Building Bazley's bound for ¹A₁, ³A₁ and ³B₂ in BeHe₂⁶⁺ (isosceles triangle with apex angle 90°, R = 1 bohr)

Two electrons move in the continuum around fixed nuclei: He(1) and He(2) are each a distance R from Be, at an angle of 90°, where R = 1. In atomic units Ĥ = h₁ + h₂ + 1/r₁₂, with h = −∇²/2 − 2/r_He(1) − 4/r_Be − 2/r_He(2). Energies omit the nuclear repulsion, 2·8/1 + 4/1.4142 ≈ 18.828. The point group is C2v, with He(1) at (0, 0.71, −0.35), Be at (0, 0, 0.35) and He(2) at (0, −0.71, −0.35). In each of the sectors ¹A₁ (totally symmetric), ³A₁ and ³B₂ (transforming like y), the levels are E₀ ≤ E₁ ≤ …, with each multiplet counted once. Which configurations carry the lower bound on E₀?

Bounds are rounded outwards (lower ones down, upper ones up). Gaps and percentages come from the printed numbers.

The states of h below −2.33 are counted by the eigenvalues above 1 of its Birman–Schwinger kernel. Expanding that in 1518 Sturmians, with a bound on the rest, shows that eigenvalue number 15 is at most 0.967, so there are only 14: 7×a₁ + 3×b₂ + 3×b₁ + a₂. Gaussian orbitals |i⟩ approximate those, and b₂ + 3×a₁ + a₂ + 2×b₁ more, marked °, allow for correlation. Bounds on their residuals prove h ≥ Σ eᵢ|i⟩⟨i| − 2.33(1 − P), where P projects on all 21. These are the main ones used below, with their radius about the centre of charge, their mean inverse distance from each kind of centre (which shows where they sit) and their e:

orbital | √⟨r²⟩ | ⟨1/r_He(1)⟩ | ⟨1/r_Be⟩ | e
1a₁ | 0.534 | 1.05 | 3.92 | −12.084
2a₁ | 0.896 | 1.51 | 1.42 | −7.029
1b₂ | 0.952 | 1.56 | 1.13 | −6.744
3a₁ | 1.3 | 0.75 | 1.19 | −4.595
2b₂ | 1.3 | 0.94 | 1.01 | −3.858
4a₁ | 1.5 | 0.90 | 0.76 | −3.637
5a₁ | 1.6 | 0.79 | 0.90 | −3.347
6a₁ | 1.9 | 0.65 | 0.72 | −3.091
3b₂ | 2.0 | 0.68 | 0.64 | −3.039
7a₁ | 2.6 | 0.47 | 0.62 | −2.428
4b₂° | 1.3 | 1.26 | 1.60 | −1.774
9a₁° | 1.2 | 1.20 | 2.44 | −1.582
10a₁° | 1.5 | 0.82 | 2.77 | −0.391

Without repulsion a configuration has its bare energy, the sum of its e. A state with an electron outside P is only known to lie above −12.084 − 2.33 = −14.414, a ceiling on every bound from these orbitals. Bazley's projection restores part of the repulsion: by Cauchy–Schwarz, 1/r₁₂ is at least the operator that is (Q r₁₂ Q)⁻¹ on a set Q of configurations and 0 elsewhere, so that replacement lowers every level. A bound is set either by an eigenvalue of the matrix inside Q or by something left outside. Q starts from the lowest configuration. Each later step adds the lowest one outside if that holds the bound down, and otherwise the one that gains most at that step. The first few give a certificate: with their bare energies D on a diagonal and a rounded matrix M ≥ Q r₁₂ Q, completing squares in D + M⁻¹ − x leaves as many negative ones as there are eigenvalues below x. That is done with the exact M⁻¹ and shown rounded, without terms under 0.0005, and rounding M and x can leave it a little below the table's row for the same configurations. The conclusions use each table's last row, and not these short certificates.

¹A₁ has 10·11/2 (a₁⊗a₁) + 4·5/2 (b₂⊗b₂) + 5·6/2 (b₁⊗b₁) + 2·3/2 (a₂⊗a₂) = 83 configurations. From above, 256 correlated Gaussians give −21.8814, which leaves 2.2866 to recover from bare (1a₁)².

added to Q | its bare energy | bound set by | E₀ ≥ | recovered
(1a₁)² | −12.084 − 12.084 = −24.168 | Q's matrix | −22.383 | 78.1%
1a₁ 2a₁ | −12.084 − 7.029 = −19.113 | Q's matrix | −22.327 | 80.5%
1a₁ 3a₁ | −12.084 − 4.595 = −16.679 | Q's matrix | −22.293 | 82.0%
1a₁ 10a₁° | −12.084 − 0.391 = −12.475 | Q's matrix | −22.264 | 83.3%
1a₁ 7a₁ | −12.084 − 2.428 = −14.512 | Q's matrix | −22.236 | 84.5%
1a₁ 9a₁° | −12.084 − 1.582 = −13.666 | Q's matrix | −22.224 | 85.0%
1a₁ 5a₁ | −12.084 − 3.347 = −15.431 | Q's matrix | −22.210 | 85.6%
all 83 |  | Q's matrix | −22.094 | 90.7%

For the first three, with x = −22.297:

rows of M | rows of M⁻¹, to four decimals | diagonal of D + M⁻¹ − x
0.561  −0.150  −0.126 | 1.8945  0.2685  0.1790 | 0.0235
−0.150  0.995  0.095 | 0.2685  1.0508  −0.0554 | 4.2348
−0.126  0.095  1.191 | 0.1790  −0.0554  0.8630 | 6.4810

The quadratic form is about 6.481(v₃ + 0.028v₁ − 0.009v₂)² + 4.234(v₂ + 0.064v₁)² + 0.0014v₁². Outside Q nothing is below 1a₁ 4a₁ at −15.721, so E₀ ≥ −22.297, against the table's −22.293.

³A₁ has 10·9/2 (a₁⊗a₁) + 4·3/2 (b₂⊗b₂) + 5·4/2 (b₁⊗b₁) + 2·1/2 (a₂⊗a₂) = 62 configurations. From above, 256 correlated Gaussians give −18.0952, which leaves 1.0178 to recover from bare 1a₁ 2a₁.

added to Q | its bare energy | bound set by | E₀ ≥ | recovered
1a₁ 2a₁ | −12.084 − 7.029 = −19.113 | Q's matrix | −18.203 | 89.4%
1a₁ 5a₁ | −12.084 − 3.347 = −15.431 | Q's matrix | −18.190 | 90.7%
1a₁ 9a₁° | −12.084 − 1.582 = −13.666 | Q's matrix | −18.179 | 91.8%
2a₁ 3a₁ | −7.029 − 4.595 = −11.624 | Q's matrix | −18.172 | 92.5%
1a₁ 6a₁ | −12.084 − 3.091 = −15.175 | Q's matrix | −18.166 | 93.0%
1a₁ 4a₁ | −12.084 − 3.637 = −15.721 | Q's matrix | −18.162 | 93.4%
2a₁ 10a₁° | −7.029 − 0.391 = −7.420 | Q's matrix | −18.158 | 93.8%
all 62 |  | Q's matrix | −18.128 | 96.8%

For the first three, with x = −18.18:

rows of M | rows of M⁻¹, to four decimals | diagonal of D + M⁻¹ − x
1.099  −0.173  −0.094 | 0.9414  0.1316  0.1254 | 0.0084
−0.173  1.603  −0.384 | 0.1316  0.6987  0.2531 | 3.4477
−0.094  −0.384  1.109 | 0.1254  0.2531  1.0000 | 5.5140

The quadratic form is about 5.514(v₃ + 0.023v₁ + 0.046v₂)² + 3.436(v₂ + 0.037v₁)² + 0.0009v₁². Outside Q nothing is below 1a₁ 3a₁ at −16.679, so E₀ ≥ −18.18, against the table's −18.179.

³B₂ has 10·4 (a₁⊗b₂) + 5·2 (b₁⊗a₂) = 50 configurations. From above, 256 correlated Gaussians give −17.8176, which leaves 1.0104 to recover from bare 1a₁ 1b₂.

added to Q | its bare energy | bound set by | E₀ ≥ | recovered
1a₁ 1b₂ | −12.084 − 6.744 = −18.828 | Q's matrix | −17.926 | 89.3%
1a₁ 3b₂ | −12.084 − 3.039 = −15.123 | Q's matrix | −17.911 | 90.8%
1b₂ 3a₁ | −6.744 − 4.595 = −11.339 | Q's matrix | −17.900 | 91.8%
1a₁ 2b₂ | −12.084 − 3.858 = −15.942 | Q's matrix | −17.895 | 92.3%
1a₁ 4b₂° | −12.084 − 1.774 = −13.858 | Q's matrix | −17.890 | 92.8%
2a₁ 2b₂ | −7.029 − 3.858 = −10.887 | Q's matrix | −17.886 | 93.2%
2a₁ 4b₂° | −7.029 − 1.774 = −8.803 | Q's matrix | −17.881 | 93.7%
all 50 |  | Q's matrix | −17.858 | 96.0%

For the first three, with x = −17.901:

rows of M | rows of M⁻¹, to four decimals | diagonal of D + M⁻¹ − x
1.109  −0.212  −0.152 | 0.9314  0.0969  0.0816 | 0.0044
−0.212  1.993  0.053 | 0.0969  0.5123  −0.0074 | 3.2903
−0.152  0.053  1.672 | 0.0816  −0.0074  0.6057 | 7.1677

The quadratic form is about 7.168(v₃ + 0.011v₁ − 0.001v₂)² + 3.290(v₂ + 0.029v₁)² + 0.0006v₁². Outside Q nothing is below 1a₁ 2b₂ at −15.942, so E₀ ≥ −17.901, against the table's −17.900.

Taking out of the full Q every configuration with an orbital of one symmetry lowers the bounds by:

orbitals | ¹A₁ | ³A₁ | ³B₂
a₁ | 2.074 (to bare (1a₁)²) | 0.985 (to bare 1a₁ 2a₁) | 0.970 (to bare 1a₁ 1b₂)
b₂ | 0.020 | 0.007 | 0.970 (to bare 1a₁ 1b₂)
b₁ | 0.025 | 0.004 | 0.003
a₂ | under 0.001 | under 0.001 | 0.003

The full bounds took 12 s. In the vector that attains each (uncertified), the slack comes from the projected repulsion and from replacing h by e. Those two parts reach from the unrounded bound up to that vector's own true energy, and so need not add up to the gap to the Gaussians' upper bound. That gap is also given relative to the ionization energy (the ion's ground energy, from a separate trial function, less this level's upper bound: −12.082 + 21.881 = 9.799 for ¹A₁, −12.082 + 18.095 = 6.013 for ³A₁, −12.082 + 17.817 = 5.735 for ³B₂).

sector | leading weights | true − projected repulsion | ⟨h₁ + h₂⟩ − bare | gap
¹A₁ | (1a₁)² 0.988, 1a₁ 2a₁ 0.0073, 1a₁ 3a₁ 0.0020 | 2.2205 − 1.9937 = 0.2268 | 0.0105 | 0.2126 (2.2%)
³A₁ | 1a₁ 2a₁ 0.996, 1a₁ 5a₁ 0.0014 | 0.9998 − 0.9689 = 0.0309 | 0.0056 | 0.0328 (0.55%)
³B₂ | 1a₁ 1b₂ 0.996, 1a₁ 2b₂ 0.0014, 1a₁ 3b₂ 0.0012 | 0.9965 − 0.9558 = 0.0407 | 0.0042 | 0.0404 (0.70%)